Effective mass along ∇x from the ground state's density, in a face-centred cubic lattice with space group Fd3̄m

In the infinite continuum, H = −∇² + (∇²√ρ)/√ρ has ground state √ρ, where

ρ = 1 − 0.25 C₁ + 0.15 C₂
C₁ = sin(x + y) sin z + cos(x − y) cos z
C₂ = cos(3x + 3y + z) − cos(3x + 3y − z) + cos(3x − 3y + z) + cos(3x − 3y − z) + cyclic

For small k along ∇x the lowest band is φ|k|². Bound φ = m/m*, which is also a mean-field condensate's superfluid fraction at this density. “+ cyclic” adds the two images, under x → y → z → x, of all the terms before it in its sum.

Bounds are rounded outwards (lower ones down, upper ones up). Percentages come from the printed numbers.

For periodic u, the state √ρ exp(iκ(x + u)) has energy κ²J, where J = ⟨ρ|∇(x + u)|²⟩ is a mean over the cell. The best u is exact to order κ², so φ = min J. Subdividing the cell proves 0.08 ≤ ρ ≤ 1.92, so φ ≥ 0.08. By Cauchy–Schwarz, any conserved current also gives a lower bound. A uniform one gives φ ≥ 1/⟨1/ρ⟩ ≥ 0.76, and straight streamlines (Leggett) the mean of each line's harmonic mean, φ ≥ 0.76. At fixed x, ρ averages to 1, so no u(x) improves on φ ≤ 1.

Any u has a residual r = ∇·ρ∇(x + u), and correcting it would lower J by exactly ⟨r (−∇·ρ∇)⁻¹ r⟩. Replacing ρ there by its extremes puts the minimum between J − R/0.08 and J − R/1.92, where R = ⟨r (−∇²)⁻¹ r⟩. These 23 waves are needed, with −∇²f = tf:

wave | t | mean square
f₁ = cos(x + y) sin z − sin(x − y) cos z | 3 | 1/2
f₂ = cos(3x + 3y) sin z + sin(3x − 3y) cos z + sin(3x + y) cos 3z − cos(3x − y) sin 3z | 19 | 1
f₃ = sin(x + 3y) cos 3z + cos(x − 3y) sin 3z | 19 | 1/2
f₄ = cos 2x sin 2y + cos 2x sin 2z | 8 | 1/2
f₅ = sin 2x cos 2y cos 2z | 12 | 1/8
f₆ = sin 4y cos 2z + cos 2y sin 4z | 20 | 1/2
f₇ = sin 4x sin 2y sin 2z | 24 | 1/8
f₈ = cos 2x cos 4y sin 2z + cos 2x sin 2y cos 4z | 24 | 1/4
f₉ = sin 4x cos 4y + sin 4x cos 4z | 32 | 1/2
f₁₀ = cos 4x sin 4y cos 2z + cos 4x cos 2y sin 4z | 36 | 1/4
f₁₁ = sin 2x sin 4y sin 4z | 36 | 1/8
f₁₂ = cos 6x sin 2y + cos 6x sin 2z | 40 | 1/2
f₁₃ = cos 2x sin 6y + cos 2x sin 6z | 40 | 1/2
f₁₄ = sin 6x cos 2y cos 2z | 44 | 1/8
f₁₅ = sin 2x cos 6y cos 2z + sin 2x cos 2y cos 6z | 44 | 1/4
f₁₆ = cos 6x cos 4y sin 2z + cos 6x sin 2y cos 4z | 56 | 1/4
f₁₇ = sin 4x sin 6y sin 2z + sin 4x sin 2y sin 6z | 56 | 1/4
f₁₈ = cos 2x sin 6y cos 4z + cos 2x cos 4y sin 6z | 56 | 1/4
f₁₉ = sin 6x sin 4y sin 4z | 68 | 1/8
f₂₀ = cos 4x cos 6y sin 4z + cos 4x sin 4y cos 6z | 68 | 1/4
f₂₁ = cos 6x sin 6y + cos 6x sin 6z | 72 | 1/2
f₂₂ = sin 6x cos 6y cos 2z + sin 6x cos 2y cos 6z | 76 | 1/4
f₂₃ = sin 2x cos 6y cos 6z | 76 | 1/8

∇x·∇C₁ = f₁ and ∇x·∇C₂ = −6 f₂ − 2 f₃. So u = 0 has r = −0.25 f₁ − 0.9 f₂ − 0.3 f₃ and R = 0.25²×(1/2)/3 + 0.9²×1/19 + 0.3²×(1/2)/19 ≈ 0.05542, giving 0.307 ≤ φ ≤ 0.972, which gains nothing from below. Next vary u in f₁, f₂ and f₃.

−∇·(C₁∇f₁) = 2 f₄ − 3 f₅
−∇·(C₂∇f₁) = 4 f₄ − 2 f₅ + 2 f₆ + 8 f₇ − 8 f₉ + 10 f₁₀ − 10 f₁₁
−∇·(C₁∇f₂) = −6 f₄ + 14 f₅ − 20 f₇ + 10 f₈ + 12 f₉ − 13 f₁₀
−∇·(C₂∇f₂) = −4 f₄ + 16 f₉ + 20 f₁₂ + 44 f₁₄ + 22 f₁₅ − 56 f₁₆ + 28 f₁₇ − 28 f₁₈ − 68 f₁₉ + 34 f₂₀ − 36 f₂₁ + 38 f₂₂
−∇·(C₁∇f₃) = 7 f₅ + 9 f₆ + 10 f₈ + 13 f₁₁
−∇·(C₂∇f₃) = 4 f₄ + 16 f₉ + 20 f₁₃ − 22 f₁₅ + 28 f₁₇ + 28 f₁₈ + 34 f₂₀ + 38 f₂₃

With coefficients c₁, c₂ and c₃, J = 1 + 0.25 c₁ + 1.8 c₂ + 0.3 c₃ + 1.5 c₁² + 19 c₂² + 9.5 c₃². Near its minimum, u = −0.083 f₁ − 0.047 f₂ − 0.016 f₃ has J ≈ 0.9446 and
r = −0.001 f₁ − 0.007 f₂ + 0.004 f₃ + 0.0602 f₄ − 0.15515 f₅ − 0.0111 f₆ + 0.3346 f₇ − 0.1575 f₈ − 0.0894 f₉ + 0.27725 f₁₀ − 0.1765 f₁₁ + 0.141 f₁₂ + 0.048 f₁₃ + 0.3102 f₁₄ + 0.1023 f₁₅ − 0.3948 f₁₆ + 0.2646 f₁₇ − 0.1302 f₁₈ − 0.4794 f₁₉ + 0.3213 f₂₀ − 0.2538 f₂₁ + 0.2679 f₂₂ + 0.0912 f₂₃.
Then R ≈ 0.00529 (its largest parts being 13% from f₁₆, 11% from f₇ and 10% from f₁₀), so 0.878 ≤ φ ≤ 0.942. The best u has the symmetry of ∇x·∇ρ, and all such waves up to a cutoff give:

symmetrized waves in u | J ≤ | φ ≥ | φ ≤ | width/(1 − φ) | time
8 with t ≤ 19 | 0.945 | 0.881 | 0.942 | 97% | 0.8 ms
18 with t ≤ 35 | 0.944 | 0.890 | 0.941 | 81% | 0.7 ms
40 with t ≤ 59 | 0.941 | 0.912 | 0.940 | 45% | 10 ms
89 with t ≤ 107 | 0.9379 | 0.9325 | 0.9377 | 8.3% | 2 ms
196 with t ≤ 192 | 0.9374 | 0.9362 | 0.9373 | 1.8% | 18 ms
433 with t ≤ 328 | 0.93723 | 0.93703 | 0.93722 | 0.30% | 36 ms

So 1.06698 ≤ m*/m ≤ 1.06721. The table's percentages take 1 − φ as 0.06278. Second order in ρ − 1 gives 1 − 0.05542, which is provably too high, by about 12% of 1 − φ.

Changing the modulation gives:

ρ | second order | certified φ
1 − 0.125 C₁ + 0.075 C₂ | 0.9861 | [0.9857, 0.9858]
1 − 0.25 C₁ | 0.9896 | [0.9894, 0.9895]